Two-electron density-matrix bounds for the cyclopentadienyl anion (C₅H₅⁻), (6e, 5o)

The model geometry is planar D5h, with these bond lengths in Å: C1–C2, C1–C5, C2–C3, C3–C4, C4–C5 1.39; C1–H1, C2–H2, C3–H3, C4–H4, C5–H5 1.09. H is the Coulomb Hamiltonian of 6 electrons in the 5 natural orbitals of a ¹A₁ CASSCF/cc-pVDZ solution, with 15 inner orbitals (9 a₁, 6 b₂) kept full. This finite model is defined by its integrals in double precision, and its lower bounds say nothing about the continuum.

Orbitals (C2v labels; main atomic weights):
1 (b₁): π(C–C); C 2p 100%
2 (a₂): π(C2–C3, C4–C5); C2/C5 2p 71%, C3/C4 2p 27%
3 (b₁): π(C–C); C3/C4 2p 51%, C1 2p 39%
4 (a₂): π*(C–C); C3/C4 2p 71%, C2/C5 2p 27%
5 (b₁): π*(C1–C2, C1–C5); C2/C5 2p 51%, C1 2p 39%

The determinant Φ with occupations |22200⟩ lies at −192.2047 hartree. E is H's lowest singlet eigenvalue, in millihartree (mEh) from there, and −E will be called the correlation energy. How closely does each positivity condition bound E, and what does it forbid?

Energy bounds are rounded outwards (lower ones down, upper ones up). The gaps and percentages that follow come from the printed numbers, and are rounded down where marked ≥.

⟨H⟩ is linear in the one- and two-electron density matrices (the moments), so its minimum under conditions that every state obeys is a lower bound, here certified in interval arithmetic. The minimizing moments are called the optimum. With annihilators a, occupations n = a†a and their total N, ⟨B†B⟩ ≥ 0 for any linear combination B of monomials aa (D), a†a† (Q) or a†a (G). For aaa (T1) or a†aa (T2), the three-electron terms cancel in ⟨B†B + BB†⟩ ≥ 0. The moments are spin-invariant, and obey the sum rules ⟨X(N − 6)⟩ = ⟨XS_z⟩ = 0 for X = 1 or a†a. So the 6 electrons form 6 singlet and 9 triplet pairs, and the 4 holes 3 and 3. The 106 distinct moments fill blocks of these sizes.
operators | A₁ | A₂ | B₁ | B₂
D, Q, spin 0 | 9 | 0 | 0 | 6
D, Q, spin 1 | 4 | 0 | 0 | 6
G, spin 0 | 13 | 0 | 0 | 12
G, spin 1 | 13 | 0 | 0 | 12
T1, spin 1/2 | 0 | 20 | 20 | 0
T1, spin 3/2 | 0 | 6 | 4 | 0
T2, spin 1/2 | 0 | 62 | 63 | 0
T2, spin 3/2 | 0 | 26 | 24 | 0

H couples Φ by V = 89 mEh to a function with occupations |21111⟩ that lies Δ = 777 above it, so those two alone reach about Δ/2 − √(V² + Δ²/4) = −10. Full CI (28 ¹A₁ functions) gives a state Ψ with the leading weights |22200⟩ 0.946, |21111⟩ 0.010, |11211⟩ 0.0070, |20220⟩ 0.0065, |22002⟩ 0.0065, |20202⟩ 0.0065 and occupations 1.979, 1.956, 1.956, 0.054, 0.054. Ψ proves E ≤ −44.3829 and is numerically exact, so a lower bound's gap to that is its own slack. Among cheaper upper bounds, CISD (16 functions) gives −43.43 and CISDT (24 functions) gives −43.47.

In the ladder, Pauli caps each spin orbital at one electron. An eigenvalue is the least value of a condition's mean square over B with coefficients of norm 1, and the last column has those below −10⁻⁵ of the next two conditions, at each optimum.
conditions | E ≥ | gap | gap over −E | seconds | eigenvalues
D | −1236 | 1191.6171 | 2685% | 0.01 | Q −1.3, G −3.2
D+Pauli | −1007 | 962.6171 | 2169% | 0.01 | Q −0.92, G −2.6
DQ | −105.9 | 61.5171 | 139% | 0.01 | G −0.22, T1 −0.12
DG | −60.05 | 15.6671 | 35% | 0.03 | Q −0.045, T1 −0.024
DQG | −47.25 | 2.8671 | 6.5% | 0.04 | T1 −0.0055, T2 −0.0069
DQG+T1 | −45.115 | 0.7321 | 1.6% | 0.07 | T2 −0.00094
DQG+T2 | −44.4263 | 0.0434 | 0.098% | 0.1 | T1 −0.00003
DQG+T1+T2 | −44.4259 | 0.0430 | 0.097% | 0.2 | –

D alone lets orbital 1 [π(C–C)] hold 2.84 electrons, and Pauli closes 19% of the D gap.

The D+Pauli optimum violates Q, for example on orbitals 1 [π(C–C)] and 2 [π(C2–C3, C4–C5)]. Take B₁ = a†₂↑a†₂↓ and B₂ = a†₁↑a†₁↓.
rounded mean of | Ψ | D+Pauli
B₁†B₁ = (1−n₂↑)(1−n₂↓) = 1 − n₂↑ − n₂↓ + n₂↑n₂↓ | 0.013 | 1.000
B₂†B₂ = (1−n₁↑)(1−n₁↓) = 1 − n₁↑ − n₁↓ + n₁↑n₁↓ | 0.003 | 1.000
B₁†B₂ = a₂↓a₂↑a†₁↑a†₁↓ = a†₁↑a†₁↓a₂↓a₂↑ | 0.007 | −1.880
For B = B₁ + B₂, the last column gives ⟨B†B⟩ = 1.000 + 1.000 − 2×1.880 = −1.760, against 0.030 in Ψ. In all, Q closes 94% of the D+Pauli gap. Imposing this 2×2 block alone gives E ≥ −974, or 3.7% of the gain from Q. All of Q on these 2 orbitals gives E ≥ −908, or 11% of that gain.

The DQ optimum violates G, for example on orbitals 2 [π(C2–C3, C4–C5)] and 3 [π(C–C)]. Take B₁ = a†₃↓a₂↓ and B₂ = a†₂↑a₃↑.
rounded mean of | Ψ | DQ
B₁†B₁ = n₂↓(1−n₃↓) = n₂↓ − n₂↓n₃↓ | 0.018 | 0.001
B₂†B₂ = (1−n₂↑)n₃↑ = n₃↑ − n₂↑n₃↑ | 0.018 | 0.001
B₁†B₂ = a†₂↓a₃↓a†₂↑a₃↑ = a†₂↑a†₂↓a₃↓a₃↑ | 0.013 | 0.086
In the last column the cross term's size exceeds the Cauchy–Schwarz limit √(0.001×0.001) = 0.001. For B = B₁ − B₂, ⟨B†B⟩ = 0.001 + 0.001 − 2×0.086 = −0.170, against 0.010 in Ψ. In all, G closes 95% of the DQ gap. Imposing this 2×2 block alone gives E ≥ −94.9, or 19% of the gain from G. All of G on these 2 orbitals gives E ≥ −89.0, or 29% of that gain.

The DG optimum violates Q, for example on orbitals 2 [π(C2–C3, C4–C5)], 3 [π(C–C)] and 5 [π*(C1–C2, C1–C5)]. Take B₁ = a†₅↑a†₅↓, B₂ = a†₂↑a†₂↓ and B₃ = a†₃↑a†₃↓.
rounded mean of | Ψ | DG
B₁†B₁ = (1−n₅↑)(1−n₅↓) = 1 − n₅↑ − n₅↓ + n₅↑n₅↓ | 0.964 | 0.954
B₂†B₂ = (1−n₂↑)(1−n₂↓) = 1 − n₂↑ − n₂↓ + n₂↑n₂↓ | 0.013 | 0.018
B₃†B₃ = (1−n₃↑)(1−n₃↓) = 1 − n₃↑ − n₃↓ + n₃↑n₃↓ | 0.013 | 0.018
B₁†B₂ = a₅↓a₅↑a†₂↑a†₂↓ = a†₂↑a†₂↓a₅↓a₅↑ | −0.080 | −0.116
B₁†B₃ = a₅↓a₅↑a†₃↑a†₃↓ = a†₃↑a†₃↓a₅↓a₅↑ | −0.080 | −0.116
B₂†B₃ = a₂↓a₂↑a†₃↑a†₃↓ = a†₃↑a†₃↓a₂↓a₂↑ | 0.013 | −0.005
For B = B₁ + 3B₂ + 3B₃, the last column gives ⟨B†B⟩ = 0.954 + 9×0.018 + 9×0.018 − 6×0.116 − 6×0.116 − 18×0.005 = −0.204, against 0.472 in Ψ. In all, Q closes 82% of the DG gap. Imposing this 3×3 block alone gives E ≥ −59.58, or 3.7% of the gain from Q. All of Q on these 3 orbitals gives E ≥ −59.58, or 3.7% of that gain.

The DQG optimum violates T1, for example on orbitals 1 [π(C–C)], 2 [π(C2–C3, C4–C5)], 3 [π(C–C)], 4 [π*(C–C)] and 5 [π*(C1–C2, C1–C5)]. Take B₁ = a₃↑a₂↑a₁↓, B₂ = a₃↓a₂↑a₁↑, B₃ = a₅↓a₅↑a₂↑ and B₄ = a₄↓a₄↑a₂↑ (braces are anticommutators).
rounded mean of | Ψ | DQG
{B₁†, B₁} = n₁↓n₂↑n₃↑ + (1−n₁↓)(1−n₂↑)(1−n₃↑) = 1 − n₁↓ − n₂↑ − n₃↑ + n₁↓n₂↑ + n₁↓n₃↑ + n₂↑n₃↑ | 0.9565 | 0.9542
{B₂†, B₂} = n₁↑n₂↑n₃↓ + (1−n₁↑)(1−n₂↑)(1−n₃↓) | 0.9514 | 0.9476
{B₃†, B₃} = n₂↑n₅↑n₅↓ + (1−n₂↑)(1−n₅↑)(1−n₅↓) | 0.0182 | 0.0175
{B₄†, B₄} = n₂↑n₄↑n₄↓ + (1−n₂↑)(1−n₄↑)(1−n₄↓) | 0.0182 | 0.0175
{B₁†, B₂} = [n₂↑ + (1−n₂↑)]a†₁↓a†₃↑a₃↓a₁↑ = a†₁↓a†₃↑a₃↓a₁↑ | −0.0035 | −0.0040
{B₁†, B₃} = −[n₂↑ + (1−n₂↑)]a†₁↓a†₃↑a₅↓a₅↑ = −a†₁↓a†₃↑a₅↓a₅↑ | −0.0411 | −0.0459
{B₁†, B₄} = −[n₂↑ + (1−n₂↑)]a†₁↓a†₃↑a₄↓a₄↑ = −a†₁↓a†₃↑a₄↓a₄↑ | 0.0411 | 0.0459
{B₂†, B₃} = −[n₂↑ + (1−n₂↑)]a†₁↑a†₃↓a₅↓a₅↑ = −a†₁↑a†₃↓a₅↓a₅↑ | 0.0411 | 0.0459
{B₂†, B₄} = −[n₂↑ + (1−n₂↑)]a†₁↑a†₃↓a₄↓a₄↑ = −a†₁↑a†₃↓a₄↓a₄↑ | −0.0411 | −0.0459
{B₃†, B₄} = [n₂↑ + (1−n₂↑)]a†₅↑a†₅↓a₄↓a₄↑ = a†₅↑a†₅↓a₄↓a₄↑ | 0.0111 | 0.0107
For B = B₁ − B₂ + 8B₃ − 8B₄, the last column gives ⟨B†B + BB†⟩ = 0.9542 + 0.9476 + 64×0.0175 + 64×0.0175 + 2×0.0040 − 16×0.0459 − 16×0.0459 − 16×0.0459 − 16×0.0459 − 128×0.0107 = −0.1574, against 0.1933 in Ψ. In all, T1 closes 74% of the DQG gap. Imposing this 4×4 block alone gives E ≥ −47.18, or 3.3% of the gain from T1.

The DQG optimum violates T2, for example on orbitals 1 [π(C–C)], 2 [π(C2–C3, C4–C5)], 3 [π(C–C)] and 4 [π*(C–C)]. Take B₁ = a†₁↓a₄↑a₃↑, B₂ = a†₂↓a₄↑a₂↑ and B₃ = a†₃↓a₄↑a₃↑.
rounded mean of | Ψ | DQG
{B₁†, B₁} = (1−n₁↓)n₃↑n₄↑ + n₁↓(1−n₃↑)(1−n₄↑) = n₁↓ − n₁↓n₃↑ − n₁↓n₄↑ + n₃↑n₄↑ | 0.01076 | 0.00978
{B₂†, B₂} = n₂↑(1−n₂↓)n₄↑ + (1−n₂↑)n₂↓(1−n₄↑) | 0.00519 | 0.00514
{B₃†, B₃} = n₃↑(1−n₃↓)n₄↑ + (1−n₃↑)n₃↓(1−n₄↑) | 0.00519 | 0.00514
{B₁†, B₂} = −[n₄↑ + (1−n₄↑)]a†₂↓a†₃↑a₂↑a₁↓ = −a†₂↓a†₃↑a₂↑a₁↓ | 0.00000 | 0.00000
{B₁†, B₃} = −[n₃↑n₄↑ − (1−n₃↑)(1−n₄↑)]a†₃↓a₁↓ = (1 − n₃↑ − n₄↑)a†₃↓a₁↓ | −0.00626 | −0.00684
{B₂†, B₃} = [n₄↑ + (1−n₄↑)]a†₂↑a†₃↓a₃↑a₂↓ = a†₂↑a†₃↓a₃↑a₂↓ | 0.00167 | 0.00257
For B = B₁ − B₂ + 2B₃, the last column gives ⟨B†B + BB†⟩ = 0.00978 + 0.00514 + 4×0.00514 − 2×0.00000 − 4×0.00684 − 4×0.00257 = −0.00216, against 0.00499 in Ψ. In all, T2 closes 98% of the DQG gap. Imposing this 3×3 block alone gains next to nothing. All of T2 on these 4 orbitals gives E ≥ −46.74, or 18% of the gain from T2.

The DQG+T1 optimum violates T2, for example on orbitals 1 [π(C–C)], 2 [π(C2–C3, C4–C5)], 3 [π(C–C)], 4 [π*(C–C)] and 5 [π*(C1–C2, C1–C5)]. Take B₁ = a†₅↓a₄↑a₃↑, B₂ = a†₄↓a₅↑a₃↑, B₃ = a†₂↓a₃↑a₁↑ and B₄ = a†₁↓a₃↑a₂↑.
rounded mean of | Ψ | DQG+T1
{B₁†, B₁} = n₃↑n₄↑(1−n₅↓) + (1−n₃↑)(1−n₄↑)n₅↓ = n₅↓ + n₃↑n₄↑ − n₃↑n₅↓ − n₄↑n₅↓ | 0.01808 | 0.01704
{B₂†, B₂} = n₃↑(1−n₄↓)n₅↑ + (1−n₃↑)n₄↓(1−n₅↑) | 0.01808 | 0.01704
{B₃†, B₃} = n₁↑(1−n₂↓)n₃↑ + (1−n₁↑)n₂↓(1−n₃↑) | 0.01640 | 0.01671
{B₄†, B₄} = (1−n₁↓)n₂↑n₃↑ + n₁↓(1−n₂↑)(1−n₃↑) | 0.00697 | 0.00788
{B₁†, B₂} = −[n₃↑ + (1−n₃↑)]a†₄↑a†₄↓a₅↓a₅↑ = −a†₄↑a†₄↓a₅↓a₅↑ | −0.01105 | −0.01049
{B₁†, B₃} = −[n₃↑ + (1−n₃↑)]a†₂↓a†₄↑a₅↓a₁↑ = −a†₂↓a†₄↑a₅↓a₁↑ | 0.00242 | 0.00266
{B₁†, B₄} = −[n₃↑ + (1−n₃↑)]a†₁↓a†₄↑a₅↓a₂↑ = −a†₁↓a†₄↑a₅↓a₂↑ | 0.00242 | 0.00266
{B₂†, B₃} = −[n₃↑ + (1−n₃↑)]a†₂↓a†₅↑a₄↓a₁↑ = −a†₂↓a†₅↑a₄↓a₁↑ | 0.00242 | 0.00266
{B₂†, B₄} = −[n₃↑ + (1−n₃↑)]a†₁↓a†₅↑a₄↓a₂↑ = −a†₁↓a†₅↑a₄↓a₂↑ | 0.00242 | 0.00266
{B₃†, B₄} = −[n₃↑ + (1−n₃↑)]a†₁↑a†₁↓a₂↓a₂↑ = −a†₁↑a†₁↓a₂↓a₂↑ | −0.00663 | −0.00729
For B = 2B₁ + 2B₂ − 2B₃ − 3B₄, the last column gives ⟨B†B + BB†⟩ = 4×0.01704 + 4×0.01704 + 4×0.01671 + 9×0.00788 − 8×0.01049 − 8×0.00266 − 12×0.00266 − 8×0.00266 − 12×0.00266 − 12×0.00729 = −0.00372, against 0.00821 in Ψ. In all, T2 closes 94% of the DQG+T1 gap. Imposing this 4×4 block alone gives E ≥ −45.111, or 0.6% of the gain from T2.

The optima's moments, here and above, are uncertified. In this selection, n with no arrow counts both spins, and S is an orbital's spin.
rounded mean of | Ψ | DQG+T1+T2 | DQG+T1 | DQG | DQ
n₁ | 1.979 | 1.979 | 1.978 | 1.976 | 1.985
n₂, n₃ | 1.956 | 1.956 | 1.955 | 1.949 | 1.879
n₄, n₅ | 0.054 | 0.055 | 0.056 | 0.063 | 0.129
a†₄↑a†₄↓a₂↓a₂↑ | −0.080 | −0.080 | −0.078 | −0.086 | −0.211
a†₄↑a†₄↓a₁↓a₁↑ | −0.040 | −0.041 | −0.047 | −0.034 | −0.018
a†₃↑a†₃↓a₂↓a₂↑ | 0.013 | 0.013 | 0.013 | 0.014 | 0.086
S₁·S₂ | −0.005 | −0.005 | −0.005 | −0.006 | −0.008
S₂·S₄ | −0.005 | −0.005 | −0.006 | −0.006 | 0.000

So −44.4259 ≤ E ≤ −44.3829. CISD provably holds at least 43.43/47.25 ≥ 91.9% of the correlation energy by DQG, and 43.43/44.4259 ≥ 97.7% by DQG+T1+T2.